Magnetization steps of spins 3/2 on a sawtooth chain of 4 triangles

All 9 sites have spin s = 3/2. H = Σ J Sᵢ·Sⱼ over 12 bonds:
J = 1 on 1–2, 1–3, 2–3, 3–4, 3–5, 4–5, 5–6, 5–7, 6–7, 7–8, 7–9, 8–9
Bound the lowest energy E(S) of each total spin. With M the total Sᶻ, which M are provably the ground state's in H − hM?

Bounds on E(S) are rounded outwards (lower ones down, upper ones up), and the largest ε is rounded up. Gaps, steps and percentages come from the printed numbers.

The polarized state has E(27/2) = 12×2.25 = 27. A magnon Σ uᵢS⁻ᵢ lowers this by ε if εuᵢ = Σⱼ J sⱼ(uᵢ − uⱼ). Here Σⱼ J sⱼ is 3 on {1,2,4,6,8,9} and 6 on {3,5,7}, which leads to ε(ε − 9/2)²(ε³ − (21/2)ε² + (99/4)ε − 81/8)(ε³ − (33/2)ε² + (315/4)ε − 729/8) = 0. The largest ε is the top root of ε³ − (33/2)ε² + (315/4)ε − 729/8, just under 8.4832. With each spin split into 2s spins 1/2, magnons are bosons whose hard cores and SᶻSᶻ repulsion (J > 0) only raise the energy, so E(27/2 − k) ≥ 27 − 8.4832k, and ε is the saturation field.

For S = 15/2, split H − (7/2)M into solvable pieces, whose minima add up to a lower bound. S(A) sums the spins on the sites A, and a ⊗ b → c gives the sizes of two spins and of their sum. M′ is a piece's own M:
  (1/3) S₁·S₂ − M′ is least at 3/2 ⊗ 3/2 → 2: (1/3)×(−3/4) − 1×2 = −9/4; likewise S₈·S₉
  (5/24) S₃·S(1,2,4) − (5/6)M′ is least at 3/2 ⊗ 9/2 → 3: (5/24)×(−33/4) − (5/6)×3 = −135/32; likewise S₇·S(6,8,9)
  (1/8) S₃·S(1,2,4,5) is least at 3/2 ⊗ 6 → 9/2: (1/8)×(−21/2) = −21/16; likewise S₇·S(5,6,8,9)
  (5/24) S₅·S(3,7) is least at 3/2 ⊗ 3 → 3/2: (5/24)×(−6) = −5/4
  (1/3) S₅·S(4,6) − (3/2)M′ is least at 3/2 ⊗ 3 → 7/2: (1/3)×0 − (3/2)×(7/2) = −21/4
  (1/3) S(1,2,3)² − (5/3)M′ is least at spin 3/2: (1/3)×(15/4) − (5/3)×(3/2) = −5/4; likewise S(7,8,9)²
  (1/3) S(3,4,5)² − M′ is least at spin 1/2: (1/3)×(3/4) − 1×(1/2) = −1/4; likewise S(5,6,7)²
Bonds in several pieces get their full J: 2/3 + 1/3 = 1 on 1–2, 4–5; 2/3 + 5/24 + 1/8 = 1 on 1–3, 3–4, 3–5 (and bonds equivalent by symmetry). The pieces' fields total 5/3 + 1 + 5/6 = 7/2 on 1, 2, 3, 7, 8, 9; 3/2 + 1 + 5/6 = 10/3 on 4, 6; 3/2 + 2×1 = 7/2 on 5. The field missing on single spins costs at most 2×(1/6)×(3/2) = 1/2. Subtract the squares' s(s+1) terms, 15. The sum is −2×9/4 − 2×135/32 − 2×21/16 − 5/4 − 21/4 − 2×5/4 − 2×1/4 − 1/2 − 15 = −649/16, so at M = S, E(S) ≥ −649/16 + (7/2)S.

A moment bound minimizes ⟨H⟩ requiring only ⟨O†O⟩ ≥ 0 for spin polynomials O of a given degree (at degree 3, scalars and vectors on connected sites), and that S² acts as S(S+1) in the moments used. From degree 2 it also uses two facts about a sector's lowest state: ⟨[H, Sᵢ·Sⱼ×Sₖ]⟩ = 0, and ⟨[O, [H, O]]⟩ ≥ 0 for O = Σ c Sᵢ·Sⱼ. At S = 15/2 the sizes are 13 (<0.1 s), 181 (0.1 s) and 568 (0.4 s) moments. Certified bounds on E(S), with the pieces retuned for each S:
S | multiplets | magnons ≥ | pieces ≥ | degree 1 ≥ | degree 2 ≥ | degree 3 ≥ | trial ≤
25/2 | 8 | 18.516 | 18.000 | 5.378 | 18.420 | 18.516 | 18.517
23/2 | 36 | 10.033 | 9.333 | −1.494 | 10.796 | 10.981 | 10.989
21/2 | 120 | 1.550 | 2.000 | −7.741 | 4.045 | 4.275 | 4.302
19/2 | 321 | −6.933 | −4.500 | −13.394 | −1.975 | −1.753 | −1.723
17/2 | 720 | −15.416 | −10.000 | −16.771 | −7.373 | −7.198 | −7.133
15/2 | 1392 | −23.900 | −14.313 | −18.613 | −12.153 | −12.109 | −12.105
13/2 | 2352 | −32.383 | −17.584 | −20.100 | −14.448 | −14.254 | −14.194
11/2 | 3501 | −40.866 | −19.500 | −21.236 | −16.205 | −15.990 | −15.716
9/2 | 4600 | −49.349 | −21.000 | −22.015 | −17.591 | −17.348 | −17.247
7/2 | 5300 | −57.832 | −21.000 | −22.430 | −18.622 | −18.352 | −18.176
5/2 | 5256 | −66.316 | −21.000 | −22.501 | −19.300 | −19.004 | −18.628
3/2 | 4269 | −74.799 | −21.000 | −22.501 | −19.613 | −19.313 | −19.055
1/2 | 2400 | −83.282 | −21.000 | −22.501 | −19.553 | −19.319 | −19.188

Relative to the spectrum's width, about 27 + 19.188 = 46.188, the worst gaps to the trial energies are 139% for magnons (at S = 1/2), 8.2% for pieces (at S = 11/2), 28% for degree 1 (at S = 25/2), 1.5% for degree 2 (at S = 5/2) and 0.81% for degree 3 (at S = 5/2).

M = S is lowest wherever its trial energy − hS is below the lower bound − hS′ of every other spin S′. That proves these steps below saturation:
  M = 9/2 between h = −17.247 + 18.352 = 1.105 and −15.99 + 17.247 = 1.257
  M = 13/2 between h = −14.194 + 15.99 = 1.796 and −12.109 + 14.194 = 2.085
  M = 15/2 between h = −12.105 + 14.254 = 2.149 and −7.198 + 12.105 = 4.907
  M = 17/2 between h = −7.133 + 12.109 = 4.976 and −1.753 + 7.133 = 5.38
  M = 19/2 between h = −1.723 + 7.198 = 5.475 and 4.275 + 1.723 = 5.998
  M = 21/2 between h = 4.302 + 1.753 = 6.055 and 10.981 − 4.302 = 6.679
  M = 23/2 between h = 10.989 − 4.275 = 6.714 and 18.516 − 10.989 = 7.527
  M = 25/2 between h = 18.517 − 10.981 = 7.536 and 27 − 18.517 = 8.483
The widest of these, at 5/9 of the full M, spans 33% of the saturation field. The table leaves M = 1/2, 3/2, 5/2, 7/2 and 11/2 undecided.